A parabolic quantum dot with Dresselhaus coupling in a magnetic field

An electron in the continuum plane has H = ½π² + 1.125r² + 0.75(σ_xπ_x − σ_yπ_y), with π = p + 2(−y, x) for a field B = 4, Pauli matrices σ and ħ = m = e = 1. Enclose E, the lowest level with J = L_z − σ_z/2 = 3/2.

Bounds, including intermediate ones, are rounded outwards (lower ones down, upper ones up). Relative gaps and percentages come from the printed numbers.

The Fock–Darwin frequencies are Ω = √(2.25 + 4) = 2.5 and Ω ± B/2 = 4.5 and 0.5. With n₊ and n₋ circular quanta, L_z = n₊ − n₋ and the energy is 2.5 + 4.5n₊ + ½n₋. The coupling raises n₊ while turning ↓ to ↑, with the squared element (0.75·4.5)²(n₊ + 1)/2.5 = 4.55625(n₊ + 1), and raises n₋ while turning ↑ to ↓, with 0.05625(n₋ + 1). The sector is a chain with energies aᵢ and bonds bᵢ from i to i + 1:
i | n₊, n₋, spin | aᵢ | bᵢ²
0 | 1, 0, ↓ | 7 | 9.1125
1 | 2, 0, ↑ | 11.5 | 0.05625
2 | 2, 1, ↓ | 12 | 13.66875
3 | 3, 1, ↑ | 16.5 | 0.1125
4 | 3, 2, ↓ | 17 | 18.225
5 | 4, 2, ↑ | 21.5 | 0.16875
6 | 4, 3, ↓ | 22 | 729/32

Read as a gauge field, the coupling costs 0.5625, and the diamagnetic inequality gives H ≥ 1.5 − 0.5625 = 0.9375. Completing a square on each mode instead leaves 2.5 − 1.0125 for ↓ and 2.5 − 0.1125 for ↑, so H ≥ 1.4875.

Cutting the chain gives upper bounds. For lower bounds, Cauchy–Schwarz trades each bond b of the tail for shifts −w and −b²/w of its two sites. If the tail then stays above ε, there are at most as many levels below ε as negative pivots dᵢ = aᵢ − ε − bᵢ²/dᵢ₊₁.

Keep 3 sites, with w alternating between 1.3 and 0.012 from b₂ on. Site 3 becomes 16.5 − 0.012 − 13.66875/1.3 ≥ 5.97357, and site 4 becomes 17 − 1.3 − 0.1125/0.012 ≥ 6.32500. Every two sites these rise by 1.5 and 0.31. At ε = 5.48285:
  d₂ = 6.51715 − 1.3 ≈ 5.217
  d₁ = 6.01715 − 0.05625/5.217 ≈ 6.006368
  d₀ = 1.51715 − 9.1125/6.006368 ≈ 0.000010
With no negative pivots, E ≥ 5.48285. The plain cut at ε = 5.48330 has
  d₂ = 6.5167
  d₁ = 6.0167 − 0.05625/6.5167 ≈ 6.0080683
  d₀ = 1.5167 − 9.1125/6.0080683 ≈ −0.000010
With one negative pivot, E ≤ 5.48330.

Keep 5 sites, with w alternating between 1.2 and 0.012 from b₄ on. Site 5 becomes 21.5 − 0.012 − 18.225/1.2 ≥ 6.300500000, and site 6 becomes 22 − 1.2 − 0.16875/0.012 ≥ 6.737500000. Every two sites these rise by 1.2 and 0.31. At ε = 5.482882114:
  d₄ = 11.517117886 − 1.2 ≈ 10.3171
  d₃ = 11.017117886 − 0.1125/10.3171 ≈ 11.0062137
  d₂ = 6.517117886 − 13.66875/11.0062137 ≈ 5.27520578
  d₁ = 6.017117886 − 0.05625/5.27520578 ≈ 6.00645479486
  d₀ = 1.517117886 − 9.1125/6.00645479486 ≈ 0.00000000012
With no negative pivots, E ≥ 5.482882114. The plain cut at ε = 5.482882167 has
  d₄ = 11.517117833
  d₃ = 11.017117833 − 0.1125/11.517118 ≈ 11.007349764
  d₂ = 6.517117833 − 13.66875/11.007349764 ≈ 5.275333907
  d₁ = 6.017117833 − 0.05625/5.275333907 ≈ 6.00645500085
  d₀ = 1.517117833 − 9.1125/6.00645500085 ≈ −0.00000000085
With one negative pivot, E ≤ 5.482882167.

In exact arithmetic, with gaps relative to the oscillator energy 2.5:
sites | first w | lower | upper | relative gap | seconds
1 | 1.6 | 5.3 | 7.1 | 0.72 | 0.03
2 | 0.012 | 5.4826 | 5.4851 | 0.0010 | 0.03
3 | 1.3 | 5.48285 | 5.48330 | 1.8e-4 | 0.03
4 | 0.012 | 5.48288206 | 5.48288262 | 2.2e-7 | 0.03
5 | 1.2 | 5.482882114 | 5.482882167 | 2.1e-8 | 0.03

The eigenstate's weights on sites 0 to 4 are about 0.7980, 0.2015, 4.1e-4, 4.6e-5 and 4.8e-8 (uncertified). They give ⟨σ_z⟩ ≈ −0.597. Second-order perturbation theory from site 0 gives 7 − 9.1125/4.5 ≈ 4.975, which is below the best lower bound by 20% of 2.5.

The lowest level at six values of J:
J | without the coupling | lower | upper
3/2 | 7 | 5.48288 | 5.48289
1/2 | 2.5 | 1.64703 | 1.64704
−1/2 | 2.5 | 2.03989 | 2.03990
−3/2 | 3 | 2.46283 | 2.46284
−5/2 | 3.5 | 2.89928 | 2.89929
−7/2 | 4 | 3.34389 | 3.34390
Of these, J = 1/2 is the lowest. Any other J has n₊ ≥ 2 or n₋ ≥ 4, so its quanta carry at least 2. Completing squares with a share 0.7 of that energy absorbs the coupling, and leaves at least 2.5 + 0.3·2 + min(−1.0125/0.7, −0.1125/0.7) ≥ 1.653, so J = 1/2 is the ground state.